Onsager's bound for 40 ions in a round harmonic trap

40 classical point ions move in three dimensions: 10 of kind A (charge q = 1, stiffness s = 1) and 30 of kind B (charge q = 1, stiffness s = 6). A pair at distance r has the energy qq′/r, and the trap gives each particle qsρ²/2, where ρ is its distance from the centre. Enclose the lowest energy E₀.

Bounds are rounded outwards (lower ones down, upper ones up). Percentage gaps come from the printed bounds.

Onsager's idea is to smear each charge over a ball of radius a. By Newton's theorem that can only lower the repulsions, and it adds the self-energy 3q²/(5a). The result is a charged fluid, whose energy is convex in its density, so it can't lie below the fluid's equilibrium.

The fluid. A layer that encloses the charge y balances at ρ³ = y/s, and adds (3/2)(sy²)^(1/3) per unit charge, whose integral is 0.9(sy⁵)^(1/3). Stiffer kinds lie inside, with empty gaps between them.
kind | y | ρ | energy
B | 0 to 30 | 0 to 1.71 | 473.691
A | 30 to 40 | 3.107 to 3.42 | 160.376
The total is 634.067.

Smearing also raises a particle's trap energy by (3/10)qsa². The two costs are least at a³ = q/s, when the ball has the fluid's density, and then total 0.9q²/a. The table uses the unrounded a.
kind | a | cost each | cost in all
A | 1 | 0.9 | 9.000
B | 0.5503 | 1.63541 | 49.062
Subtracting 58.062 gives E₀ ≥ 576.00.

The best of 300 numerical descents gives 576.00 ≤ E₀ ≤ 580.87. Its particles lie at these ρ:
kind | fluid | crystal | 2a | median distance to the nearest particle of any kind
A | 3.11–3.42 | 10 at 3.21–3.22 | 2.00 | 1.98
B | 0.00–1.71 | 4 at 0.55–0.56, 26 at 1.29–1.38 | 1.10 | 0.89

Overlapping balls account for 3.0% of the gap (uncertified, from unrounded values): 96 BB pairs within 1.10, the closest at 0.86. The rest is the smeared crystal's energy above the fluid's. Relative to the correlation energy, 53.20, by which the crystal undercuts the 634.067 of the fluid, the gap is 9.2%. Other shapes, each at its best size, do no better:
smearing | lower bound | gap
hollow spheres | 573.10 | 15%
Gaussian clouds | 574.03 | 13%
balls of one radius, 0.595 | 573.55 | 14%

By the virial theorem the trap holds a third of E₀, so in any ground state its energy is between 192.00 and 193.63.